Completing the square for a cubic potential in three dimensions

(a) A particle in three dimensions has H = −∇² + V with V = 9r³ − r²/4 − 9r (ħ²/2m = 1). E₀ is its lowest energy. Bound E₀ from below by factorizing H, and from above by a trial state.
(b) E₀ is its lowest energy with angular momentum ℓ = 1. The rest is as in (a).
(c) E₀ is its lowest energy with angular momentum ℓ = 2. The rest is as in (a).

Bounds are rounded outwards (lower ones down, upper ones up). Gaps, and the percentages by which bounds miss, come from the rounded numbers as printed.

(a) The ground state has no node, so work among radial states. Here ∇²ψ = ψ″ + 2ψ′/r, with weight r².

For real W(r), integrating ‖ψ′ + Wψ‖² by parts gives H = A†A + U, with A = d/dr + W and U = V + div W − W², where div W = W′ + 2W/r (it is enough to treat ψ that vanish near r = 0). As A†A ≥ 0, E₀ ≥ inf U, and a number lies under U if the difference can be written with no negative term.

With W = ar, U = 9r³ − (a² + 1/4)r² − 9r + 3a, and inf U is largest near a = 2.28. For W = 2r,
  div W = 6 and W² = 4r²
  U = 9r³ − 17r²/4 − 9r + 6
  U − 5/8 = 9r³ − 17r²/4 − 9r + 43/8 = (r − 3/4)²(9r + 287/32) + (9/32)(r − 13/12)² ≥ 0
so E₀ ≥ 5/8 > 0.62.

With W = kr + b + a/r, U = 9r³ − (k² + 1/4)r² − (2bk + 9)r − 2ak − b² + 3k + (2b − 2ab)/r + (a − a²)/r², and inf U is largest near a = 0.301, b = −1.47 and k = 3.71. For W = 11r/3 − 3/2 + 1/(3r),
  div W = 11 − 3/r + 1/(3r²) and W² = 121r²/9 − 11r + 169/36 − 1/r + 1/(9r²)
  U = 9r³ − 493r²/36 + 2r + 227/36 − 2/r + 2/(9r²)
  r²(U − 39/25) = 9r⁵ − 493r⁴/36 + 2r³ + 4271r²/900 − 2r + 2/9 = (r − 5/6)²[(r − 1/4)²(9r + 1201/250) + (r − 109/800)² + 759/640000] + 7r⁴/4500 + 53r³/1500 ≥ 0
so E₀ ≥ 39/25 = 1.56.

Upper bound. The mean energy of any trial state is at least E₀. The state ψ = e^(−a²r²/2) has ⟨rⁿ⁺²⟩/⟨rⁿ⟩ = (n + 3)/(2a²) and ⟨r⟩ = 2/(√π·a), and kinetic energy 3a²/2. So ⟨H⟩ = 3a²/2 + 36/(√π·a³) − 3/(8a²) − 18/(√π·a), which has a minimum near a = 1.62, and a = 5/3 gives E₀ ≤ 25/6 + 972/(125√π) − 27/200 − 54/(5√π) < 2.33.

So 1.56 ≤ E₀ ≤ 2.33, a gap of 13% of the zero-point energy (5.71). Numerically (uncertified) E₀ ≈ 2.161. On the same scale the lower bounds 0.62 and 1.56 miss it by 27% and 11%, and the upper by 3.0%. In the numerical state, and for the last W, ⟨A†A⟩ makes up 19% of E₀ − 39/25 and ⟨U − 39/25⟩ the other 81%.

(b) Writing ψ = rYf(r), with Y a spherical harmonic, makes f a radial function in 5 dimensions, with ∇²f = f″ + 4f′/r and weight r⁴.

For real W(r), integrating ‖f′ + Wf‖² by parts gives H = A†A + U, with A = d/dr + W and U = V + div W − W², where div W = W′ + 4W/r (it is enough to treat f that vanish near r = 0).

With W = ar, U = 9r³ − (a² + 1/4)r² − 9r + 5a, and inf U is largest near a = 2.79. For W = 3r,
  div W = 15 and W² = 9r²
  U = 9r³ − 37r²/4 − 9r + 15
  U − 17/3 = 9r³ − 37r²/4 − 9r + 28/3 = (r − 1)²(9r + 8) + (3/4)(r − 4/3)² ≥ 0
so E₀ ≥ 17/3 > 5.66.

With W = kr + b + a/r, U = 9r³ − (k² + 1/4)r² − (2bk + 9)r − 2ak − b² + 5k + (4b − 2ab)/r + (3a − a²)/r², and inf U is largest near a = 0.666, b = −2.47 and k = 4.73. For W = 19r/4 − 5/2 + 11/(16r),
  div W = 95/4 − 10/r + 33/(16r²) and W² = 361r²/16 − 95r/4 + 409/32 − 55/(16r) + 121/(256r²)
  U = 9r³ − 365r²/16 + 59r/4 + 351/32 − 105/(16r) + 407/(256r²)
  r²(U − 69/10) = 9r⁵ − 365r⁴/16 + 59r³/4 + 651r²/160 − 105r/16 + 407/256 = (r − 1/2)²[9r(r − 13/12)² + (91/16)(r − 95/91)² + 27/5824] + (1/160)(r − 5/2)² ≥ 0
so E₀ ≥ 69/10 = 6.9.

Upper bound. The state f = e^(−a²r²/2) has ⟨rⁿ⁺²⟩/⟨rⁿ⟩ = (n + 5)/(2a²) and ⟨r⟩ = 8/(3√π·a), and kinetic energy 5a²/2. So ⟨H⟩ = 5a²/2 + 72/(√π·a³) − 5/(8a²) − 24/(√π·a), which has a minimum near a = 1.74, and a = 7/4 gives E₀ ≤ 245/32 + 4608/(343√π) − 10/49 − 96/(7√π) < 7.30.

So 6.90 ≤ E₀ ≤ 7.30, a gap of 3.7% of the height above the bottom of the well (10.7). Numerically (uncertified) E₀ ≈ 7.171. On the same scale the lower bounds 5.66 and 6.90 miss it by 14% and 2.5%, and the upper by 1.2%. In the numerical state, and for the last W, ⟨A†A⟩ makes up 8% of E₀ − 69/10 and ⟨U − 69/10⟩ the other 92%.

(c) Writing ψ = r²Yf(r), with Y a spherical harmonic, makes f a radial function in 7 dimensions, with ∇²f = f″ + 6f′/r and weight r⁶.

For real W(r), integrating ‖f′ + Wf‖² by parts gives H = A†A + U, with A = d/dr + W and U = V + div W − W², where div W = W′ + 6W/r (it is enough to treat f that vanish near r = 0).

With W = ar, U = 9r³ − (a² + 1/4)r² − 9r + 7a, and inf U is largest near a = 3.13. For W = 3r,
  div W = 21 and W² = 9r²
  U = 9r³ − 37r²/4 − 9r + 21
  U − 35/3 = 9r³ − 37r²/4 − 9r + 28/3 = (r − 1)²(9r + 8) + (3/4)(r − 4/3)² ≥ 0
so E₀ ≥ 35/3 > 11.666.

With W = kr + b + a/r, U = 9r³ − (k² + 1/4)r² − (2bk + 9)r − 2ak − b² + 7k + (6b − 2ab)/r + (5a − a²)/r², and inf U is largest near a = 0.960, b = −3.05 and k = 5.21. For W = 21r/4 − 25/8 + 1/r,
  div W = 147/4 − 75/(4r) + 5/r² and W² = 441r²/16 − 525r/16 + 1297/64 − 25/(4r) + 1/r²
  U = 9r³ − 445r²/16 + 381r/16 + 1055/64 − 25/(2r) + 4/r²
  r²(U − 129/10) = 9r⁵ − 445r⁴/16 + 381r³/16 + 1147r²/320 − 25r/2 + 4 = (r − 2/3)²[9r(r − 5/4)² + (107/16)(r − 368/321)² + 8701/165636] + (9409/123840)(r − 280/291)² ≥ 0
so E₀ ≥ 129/10 = 12.9.

Upper bound. The state f = e^(−a²r²/2) has ⟨rⁿ⁺²⟩/⟨rⁿ⟩ = (n + 7)/(2a²) and ⟨r⟩ = 16/(5√π·a), and kinetic energy 7a²/2. So ⟨H⟩ = 7a²/2 + 576/(5√π·a³) − 7/(8a²) − 144/(5√π·a), which has a minimum near a = 1.82, and a = 9/5 gives E₀ ≤ 567/50 + 1600/(81√π) − 175/648 − 16/√π < 13.188.

So 12.900 ≤ E₀ ≤ 13.188, a gap of 1.7% of the height above the bottom of the well (16.6). Numerically (uncertified) E₀ ≈ 13.0726. On the same scale the lower bounds 11.666 and 12.900 miss it by 8.5% and 1.0%, and the upper by 0.70%. In the numerical state, and for the last W, ⟨A†A⟩ makes up 5% of E₀ − 129/10 and ⟨U − 129/10⟩ the other 95%.